A Delsarte–Yudin test of the cross-polytope in 14 dimensions as a ground state of 1/r on S¹³

N = 28 classical particles lie on the unit sphere in ℝ¹⁴, and r is the chord between two. The energy E sums 1/r over all 378 pairs, and E₀ is its minimum. The candidate is the vectors in ℝ¹⁴ with 1 entry ±1 and any others 0, normalized.

Bounds are rounded outwards (lower ones down, upper ones up).

A vector that shares j nonzero positions with a given one, i of them with the opposite sign, can be chosen in C(1, j) C(j, i) C(13, 1 − j) 2^(1 − j) ways, and the inner product is j − 2i.

With t = x·y = 1 − r²/2, a pair has f(t) = 1/(2 − 2t)^(1/2). The zonal polynomials of S¹³ are P₁ = t, P₂ = (14t² − 1)/13, P₃ = (16t³ − 3t)/13, P₄ = (96t⁴ − 32t² + 1)/65, … Decimals are calculated from unrounded values, and then rounded.
t | partners n | f | P₂ | P₃ | P₄
−1 | 1 | 0.5 | 1 | −1 | 1
0 | 26 | 0.707106781 | −1/13 | 0 | 1/65
So E/N = ½ Σ n f = 9.4423882. The candidate's structure factors S_k = 1 + Σ n P_k are S₁ = 0, S₂ = 0, S₃ = 0, S₄ = 12/5, so it's a 3-design. Any configuration's S_k are sums of squares, and for h = Σ c_k P_k,
2E/N = 28c₀ − h(1) + Σ n (f − h) + Σ_(k≥1) c_k S_k.
A bound needs h ≤ f and c₁, c₂, … ≥ 0.

Equality needs h to touch f at each of the candidate's values of t, tangentially except at −1. That takes degree 2, which the design's strength covers. The divided differences of f at −1, 0, 0 are
order 0: 0.5, 0.707106781, 0.707106781
order 1: 0.207106781, 0.353553391
order 2: 0.146446609
Newton's products expand as
t + 1 = 1 + P₁
(t + 1)t = 1/14 + P₁ + (13/14) P₂
So h = 0.717567253 + 0.353553391 P₁ + 0.135986137 P₂. The slack f − h = (t + 1)t² f⁽³⁾(ξ)/6 is nonnegative, like every derivative of f.

Hence E₀/N ≥ (28c₀ − h(1))/2 ≈ (28 × 0.717567253 − 1.20710678)/2. Both slack sums vanish exactly on the candidate, so it is a ground state, and 9.442388 ≤ E₀/N ≤ 9.442389. Newton's products have no negative coefficient on P₁, P₂, …, so the proof works for every f with nonnegative derivatives: the candidate is universally optimal in Cohn and Kumar's sense.

Lower degrees give 9.373 (degree 1, contacts at −0.037).